Three lower bounds compared for a particle on the 4-sphere

(a) A particle on the unit 4-sphere has H = −∇² + V with V = 10 cos²θ + 4 cos³θ (ħ²/2m = 1), where θ is the angle from a pole. E₀ is its lowest energy. Bound E₀ by a solvable potential, by a factorization and by Temple's inequality.
(b) As in (a), with V = 10 cos²θ + 10 cos³θ.

Bounds are rounded outwards (lower ones down, upper ones up), and energy variances are rounded up. Gaps, percentages and ratios of misses come from the rounded numbers as printed.

(a) The ground state has no node, so work among functions of θ alone. Here ∇²ψ = ψ″ + 3ψ′ cot θ, with weight sin³θ. With c = cos θ ∈ [−1, 1], V = 4c³ + 10c².

Without V, level n is n(n + 3). Since
  V = 4c³ + 10c² = c²(4c + 10) ≥ 0
min–max gives E₀ ≥ 0.

For real W(θ), integrating ‖ψ′ + Wψ‖² by parts gives H = A†A + U, with A = d/dθ + W and U = V + div W − W², where div W = W′ + 3W cot θ. As A†A ≥ 0, E₀ ≥ inf U, and a number lies under U if the difference can be written with no negative term. With W = (kc² + bc + a) sin θ, U = k²c⁶ + 2bkc⁵ + (2ak + b² − k²)c⁴ + (2ab − 2bk + 6k + 4)c³ + (a² − 2ak − b² + 5b + 10)c² + (−2ab + 4a − 2k)c − a² − b, and inf U is largest near a = −0.138, b = −1.59 and k = −0.482. For W = (−9c²/20 − 8c/5 − 11/80) sin θ,
  div W = −27c³/10 − 8c² + 7c/20 + 8/5 and W² = −81c⁶/400 − 36c⁵/25 − 397c⁴/160 + c³ + 3411c²/1280 + 11c/25 + 121/6400
  U = 81c⁶/400 + 36c⁵/25 + 397c⁴/160 + 3c³/10 − 851c²/1280 − 9c/100 + 10119/6400
  U − 38/25 = (c + 1/2)²[(c − 1/3)²[(c + 1)(81c/400 + 117/100) + 1467/1760] + (289/3520)(c − 2/17)²] + (1/64)(c − 21/50)² + 3/1250 ≥ 0
so E₀ ≥ 38/25 = 1.52.

Let E₁ be the next level in this sector. Without V, level n is n(n + 3). Since
  V = 4c³ + 10c² = c²(4c + 10) ≥ 0
min–max gives E₁ ≥ 4. If E₁ ≥ ρ, then (H − E₀)(H − ρ) ≥ 0, so a state of mean energy η < ρ and variance σ² gives Temple's bounds η − σ²/(ρ − η) ≤ E₀ ≤ η.

For ψ = 1 − c/6 − 2c²/3, (H − 2)ψ = −8c⁵/3 − 22c⁴/3 + 7c³/3 + 14c²/3 − c/3 − 2/3. Averaging over the normalized measure, ⟨cⁿ⁺²⟩/⟨cⁿ⟩ = (n + 1)/(n + 5) and odd moments vanish, so ⟨c²⟩ = 1/5, ⟨c⁴⟩ = 3/35, ⟨c⁶⟩ = 1/21, ⟨c⁸⟩ = 1/33 and ⟨c¹⁰⟩ = 3/143. Then
  ‖ψ‖² = ⟨4c⁴/9 + 2c³/9 − 47c²/36 − c/3 + 1⟩ = 4/105 − 47/180 + 1 = 979/1260
  (ψ, (H − 2)ψ) = ⟨16c⁷/9 + 16c⁶/3 − 3c⁵ − 65c⁴/6 + 16c³/9 + 31c²/6 − 2c/9 − 2/3⟩ = 16/63 − 13/14 + 31/30 − 2/3 = −97/315
  ‖(H − 2)ψ‖² = ⟨64c¹⁰/9 + 352c⁹/9 + 124c⁸/3 − 532c⁷/9 − 551c⁶/9 + 272c⁵/9 + 30c⁴ − 56c³/9 − 55c²/9 + 4c/9 + 4/9⟩ = 64/429 + 124/99 − 551/189 + 18/7 − 11/9 + 4/9 = 688/2457
so η = 2 + (−97/315)/(979/1260) = 1570/979 and σ² = (688/2457)/(979/1260) − (388/979)² < 0.204. Thus E₀ ≥ 1570/979 − 0.204/(4 − 1570/979) > 1.518.

So 1.520 ≤ E₀ ≤ 1.604, a gap of 5.3% of the zero-point energy. Numerically (uncertified) E₀ ≈ 1.5971. On the same scale the lower bounds 0.000, 1.520 and 1.518 miss it by 100%, 4.8% and 5.0%, and the upper by 0.43%.

(b) With c = cos θ ∈ [−1, 1], V = 10c³ + 10c².

Without V, level n is n(n + 3). Since
  V = 10c³ + 10c² = 10c²(c + 1) ≥ 0
min–max gives E₀ ≥ 0.

With W = (bc² + ac) sin θ, U = b²c⁶ + 2abc⁵ + (a² − b²)c⁴ + (−2ab + 6b + 10)c³ + (−a² + 5a + 10)c² − 2bc − a, and inf U is largest near a = −0.954 and b = −1.11. For W = (−4c²/3 − c) sin θ,
  div W = −8c³ − 5c² + 8c/3 + 1 and W² = −16c⁶/9 − 8c⁵/3 + 7c⁴/9 + 8c³/3 + c²
  U = 16c⁶/9 + 8c⁵/3 − 7c⁴/9 − 2c³/3 + 4c² + 8c/3 + 1
  U − 1/2 = (16/9)c⁴(c + 3/4)² + (c + 1/3)²[(c + 1)(62/27 − 16c/9) + 14/9] + (10c/243 + 35/486) ≥ 0
so E₀ ≥ 1/2 = 0.5.

Without V, level n is n(n + 3). Since
  V = 10c³ + 10c² = 10c²(c + 1) ≥ 0
min–max gives E₁ ≥ 4.

For ψ = 1 − c/2 − c²/2, (H − 1)ψ = −5c⁵ − 10c⁴ + 5c³ + 11c²/2 − 3c/2. Averaging over the normalized measure, ⟨cⁿ⁺²⟩/⟨cⁿ⟩ = (n + 1)/(n + 5) and odd moments vanish, so ⟨c²⟩ = 1/5, ⟨c⁴⟩ = 3/35, ⟨c⁶⟩ = 1/21, ⟨c⁸⟩ = 1/33 and ⟨c¹⁰⟩ = 3/143. Then
  ‖ψ‖² = ⟨c⁴/4 + c³/2 − 3c²/4 − c + 1⟩ = 3/140 − 3/20 + 1 = 61/70
  (ψ, (H − 1)ψ) = ⟨5c⁷/2 + 15c⁶/2 − 5c⁵/2 − 61c⁴/4 + 3c³ + 25c²/4 − 3c/2⟩ = 5/14 − 183/140 + 5/4 = 3/10
  ‖(H − 1)ψ‖² = ⟨25c¹⁰ + 100c⁹ + 50c⁸ − 155c⁷ − 70c⁶ + 85c⁵ + 61c⁴/4 − 33c³/2 + 9c²/4⟩ = 75/143 + 50/33 − 10/3 + 183/140 + 9/20 = 4639/10010
so η = 1 + (3/10)/(61/70) = 82/61 and σ² = (4639/10010)/(61/70) − (21/61)² < 0.414. Thus E₀ ≥ 82/61 − 0.414/(4 − 82/61) > 1.188.

So 1.188 ≤ E₀ ≤ 1.345, a gap of 12% of the zero-point energy. Numerically (uncertified) E₀ ≈ 1.3277. On the same scale the lower bounds 0.000, 0.500 and 1.188 miss it by 100%, 62% and 11%, and the upper by 1.3%. Here Temple's inequality comes 0.8277/0.1397 ≈ 5.9 times closer than the factorization.